Bounds on ground-state correlations in the Kondo lattice model on the simple cubic lattice at n = 4/5

Spin-½ electrons move on an infinite three-dimensional lattice. Each site i also has a localized spin ½, labelled i′. The bond vectors, in the lattice basis, are (1,0,0), (0,1,0), (0,0,1). Each site has six bonds.

  H = −Σ_bonds t T_ij + Σ_sites J_K S_i·S_i′,

with T_ij = Σ_σ (c†_iσ c_jσ + h.c.), n_i = n_i↑ + n_i↓ and S_i the spin at i. Here t = 1 and J_K = −4. There are n = 4/5 electrons per site, and e is the ground-state energy per site. What can be proved about ⟨S(000)·S(000′)⟩ and ⟨T(000,001)⟩ and about other local means, in any ground state averaged over the translations and point symmetries of H? Sites are named by position, so 100 is the site at (1,0,0).

Bounds and proved ranges are rounded outwards (lower ends down, upper ends up), and a tiny safety margin can shift even round values. Percentages and ratios come from the printed numbers.

Averaging also over spin rotations changes none of the means bounded here. The state's expectation values (moments) have the given density, and obey four more kinds of constraint. Minimizing and maximizing a mean over all symmetric moments that do so is a semidefinite program, whose dual certifies the range.

Positivity: ⟨O†O⟩ ≥ 0 for every O on one bond, and for all linear combinations of the following. Operators are taken from windows: those of radius 0 to 2, counted in bonds, around the site 000 hold 1, 7 and 25 sites. The largest supplies c_i; {b_i, S_i′ c_i}. That of radius 1 supplies S_i; {n_i, n_i², S_i S_i′}; c_i c_i; c†_i c_j; c_i c_j; ñ_i c_j; S_i c_j; c†_i c_j c_j; S_i S_j; ñ_i c_l; S_i b_j. Here a pair i, j is a bond; l is two bonds from i; ñ_i = n_i − 1; b_iσ = (2n_i,−σ − 1)c_iσ. Adjoints and all spin components are included, and an index may be primed. These involve 645 moments and give e ≥ −2.542.

Energy: a ground state lies below every trial state. Uncorrelated sites, filled at random so as to minimize just the on-site terms, have energy −0.8. A Fermi sea among frozen local spins (hardly any net spin) gives e ≤ −2.138. Separate rods holding 1/2 of the bonds, in matrix-product states of bond dimension 50, give e ≤ −1.735. So the moments' energy is held below −2.138.

Stationarity: ⟨[H, O]⟩ = 0 for every number-conserving O. A search among O of low degree gave ten independent equations with no new moments, raising the bound to −2.540.

Stability: the state is a ground state of H − μN for some chemical potential μ, so ⟨O†[H − μN, O]⟩ ≥ 0. This is imposed for linear combinations of one-site operators from the window of radius 1. Since μ is unknown, they have to conserve N. For Hermitian O it is the sum rule ⟨[O, [H, O]]⟩ ≥ 0, and with d_i = n_i↑ n_i↓ and X_ij = Σ_σ (c†_iσ c_jσ + h.c.) n_i,−σ:
  O = n(000) gives 6⟨T(000,001)⟩ ≥ 0;
  O = d(000) gives 6⟨X(000,001)⟩ ≥ 0;
  O = Sᶻ(000) gives (8/3)⟨S(000)·S(000′)⟩ + 1.5⟨T(000,001)⟩ ≥ 0.

The table has the proved ranges as constraints are added, and then as some are weakened again.
constraints | ⟨S(000)·S(000′)⟩ | ⟨T(000,001)⟩ | seconds
single bonds and energy | −0.389 to 0.200 | 0.446 to 1.601 | 0.1
positivity and energy | −0.018 to 0.190 | 0.459 to 0.737 | 11
+ stationarity | −0.014 to 0.171 | 0.485 to 0.732 | 11
+ stability | 0.052 to 0.171 | 0.485 to 0.715 | 12
no energy ceiling | −0.001 to 0.201 | −0.001 to 0.715 | 9
no energy ceiling and no stability | −0.586 to 0.201 | −0.726 to 0.732 | 11
For ⟨S(000)·S(000′)⟩, stationarity narrows the range by 11%, and stability then narrows it by 36%. With no ceiling it is 1.7 times as wide, and there stability cuts 74% of the range. For ⟨T(000,001)⟩, stationarity narrows the range by 11%, and stability then narrows it by 6.9%. With no ceiling it is 3.1 times as wide, and there stability cuts 51% of the range.

With all constraints, and P_ij = c†_i↑ c†_i↓ c_j↓ c_j↑ + h.c., the proved ranges are these, beside uncertified values.
mean | bonds apart | proved range | best trial state
⟨d(000)⟩ | 0 | 0.040 to 0.222 | 0.123
⟨T(000,001)⟩ | 1 | 0.485 to 0.715 | 0.584
⟨T(001,010)⟩ | 2 | −0.137 to 0.302 | 0.070
⟨T(000,200)⟩ | 2 | −0.484 to 0.503 | 0.054
⟨S(000)·S(000′)⟩ | 0 | 0.052 to 0.171 | 0.097
⟨S(000′)·S(001′)⟩ | 1 | −0.372 to 0.250 | −0.125
⟨S(000)·S(001)⟩ | 1 | −0.202 to 0.096 | −0.050
⟨S(001′)·S(010′)⟩ | 2 | −0.367 to 0.250 | 0.063
⟨S(000′)·S(200′)⟩ | 2 | −0.737 to 0.250 | −0.125
⟨S(000)·S(200)⟩ | 2 | −0.440 to 0.250 | −0.019
⟨S(001)·S(010)⟩ | 2 | −0.213 to 0.250 | 0.009
⟨n(000) n(001)⟩ | 1 | 0.304 to 0.892 | 0.596
⟨n(000) n(200)⟩ | 2 | 0.231 to 1.050 | 0.640
⟨n(001) n(010)⟩ | 2 | 0.444 to 0.981 | 0.638
⟨P(000,001)⟩ | 1 | −0.170 to 0.272 | 0.041

The sign of the spin correlation is ferromagnetic for ⟨S(000)·S(000′)⟩, and left open for ⟨S(000′)·S(001′)⟩, ⟨S(000)·S(001)⟩, ⟨S(001′)·S(010′)⟩, ⟨S(000′)·S(200′)⟩, ⟨S(000)·S(200)⟩ and ⟨S(001)·S(010)⟩. The energy itself is known to 30% of the 1.338 gained over the uncorrelated sites: −2.540 ≤ e ≤ −2.138.